Rydberg blockade on a king's graph with vacancies (12 atoms), at detuning Δ = −1

12 atoms sit on a square grid of spacing 1 (dots are empty):
  .  1  .  2  3
  4  5  6  7  8
  9 10 11  . 12
A radius of 1.6 blockades 25 pairs. No such pair may be doubly excited. In units of half the Rabi frequency, H = −Σ σˣᵢ − Δk on the allowed configurations, where k counts excited atoms and Δ = −1. Bound the lowest energy E₀.

Bounds, including those on Hψ/ψ, ⟨k⟩ and the cliques' levels, are rounded outwards (lower ones down, upper ones up). Widths come from the printed bounds.

Keeping the blockade only inside the cliques {1,6}, {2,3,7,8}, {4,5,9,10}, {11}, {12} enlarges the space, which can only lower the energy. Each clique is then a superatom whose drive grows as √size, with lowest level −(−1 + √(1 + 4×4))/2 > −1.562, −(−1 + √(1 + 4×2))/2 = −1 and −(−1 + √(1 + 4×1))/2 > −0.619, so E₀ ≥ −2×1.562 − 1 − 2×0.619 = −5.362.

Off-diagonal elements are ≤ 0, so E₀ ≥ min Hψ/ψ for any ψ > 0 (Barta). The N(k) configurations with k excitations leave at most F(k) atoms free to be excited. Take ψ = 0.47ᵏ. Then Hψ/ψ (last column) is lowest for an excited set that leaves the most free:
k | N | such a set | its free atoms | F | −k/0.47 + k − 0.47F ≥
0 | 1 | {} | {1…12} | 12 | −5.64
1 | 12 | {12} | {1…6,9,10,11} | 9 | −5.36
2 | 41 | {3,12} | {1,4,5,6,9,10,11} | 7 | −5.55
3 | 42 | {1,9,11} | {2,3,8,12} | 4 | −5.27
4 | 16 | {1,9,11,12} | {2,3} | 2 | −5.46
5 | 2 | {1,2,9,11,12} | {} | 0 | −5.64
So this ψ gives E₀ ≥ −5.64. From above, ψ = 0.4ᵏ weights the rows by N×0.16ᵏ ≈ 1, 1.92, 1.05, 0.172, 0.0105, 0.000210. The unrounded weights give ⟨k⟩ ≥ 1.1025, so E₀ ≤ −(−1 + 2/0.4)⟨k⟩ ≤ −4.41.

Now let ψ be any function of k. Barta gives E₀ ≥ −5.45 if every ratio r(k) = ψ(k+1)/ψ(k) has F(k)r(k) ≤ 5.45 + k − k/r(k−1). Rounding each down:
  r(0) = 5.45/12 → 0.4541
  r(1) = (5.45 + 1 − 1/0.4541)/9 → 0.4719
  r(2) = (5.45 + 2 − 2/0.4719)/7 → 0.4588
  r(3) = (5.45 + 3 − 3/0.4588)/4 → 0.4778
  r(4) = (5.45 + 4 − 4/0.4778)/2 → 0.5391
and finally 5.45 + 5 − 5/0.5391 ≈ 1.2 ≥ 0. This is a tridiagonal eigenproblem with squared off-diagonals (k+1)F(k) = 12, 18, 21, 16, 10. Rayleigh's upper bound replaces F(k) by its mean (k+1)N(k+1)/N(k), giving 12, 2²×41/12 ≈ 13.7, 3²×42/41 ≈ 9.22, 4²×16/42 ≈ 6.10, 5²×2/16 ≈ 3.13.

Or each excited atom brings its own factor:
atoms | neighbours | factor | true occupation ≈
12 | 12: {7,8} | 0.59 | 0.19
1 | 1: {4,5,6} | 0.57 | 0.15
3 | 3: {2,7,8} | 0.42 | 0.13
9 | 9: {4,5,10} | 0.48 | 0.14
2 | 2: {3,6,7,8} | 0.42 | 0.10
4 | 4: {1,5,9,10} | 0.41 | 0.08
8 | 8: {2,3,7,12} | 0.32 | 0.06
11 | 11: {5,6,7,10} | 0.48 | 0.13
10 | 10: {4,5,6,9,11} | 0.32 | 0.06
5 | 5: {1,4,6,9,10,11} | 0.26 | 0.04
6 | 6: {1,2,5,7,10,11} | 0.41 | 0.05
7 | 7: {2,3,6,8,11,12} | 0.32 | 0.03
Of the 114 configurations, none is worse than the first of these three:
  {8} excited, {1,4,5,6,9,10,11} free: 1 − 1/0.32 − 0.57 − 2×0.41 − 0.26 − 2×0.48 − 0.32 ≥ −5.055
  {1,8,9,11} excited, none free: 4 − 1/0.57 − 1/0.32 − 2/0.48 ≥ −5.047
  {3,12} excited, {1,4,5,6,9,10,11} free: 2 − 1/0.42 − 1/0.59 − 0.57 − 2×0.41 − 0.26 − 2×0.48 − 0.32 ≥ −5.006
So E₀ ≥ −5.055, against −5.64 with one factor.

Barta's and Rayleigh's bounds, each optimized separately, with parameters counted after symmetry and widths relative to the 4.5125 that driving provably gains:
  ψ(k), from the two tridiagonal eigenvalues (5 parameters): [−5.4452, −4.4235], 23%
  a factor per excited atom (12 parameters): [−4.9950, −4.5049], 11%
  × a function of k (16 parameters): [−4.7479, −4.5082], 5.3%
  × a factor per free atom (25 parameters): [−4.5377, −4.5123], 0.56%
  × pair factors at distance 2 in the blockade graph (41 parameters): [−4.5205, −4.5124], 0.18%
  eigenvector (all 114 configurations): [−4.5126, −4.5125]

Elsewhere ψ(k) gives [−2.61, −2.40] at Δ = −4, [−7.45, −5.74] at Δ = 0, [−13.76, −11.54] at Δ = 2 and [−100.50, −100.15] at Δ = 20. For large Δ the ends approach −5Δ − 10/Δ and −5Δ − 3.13/Δ.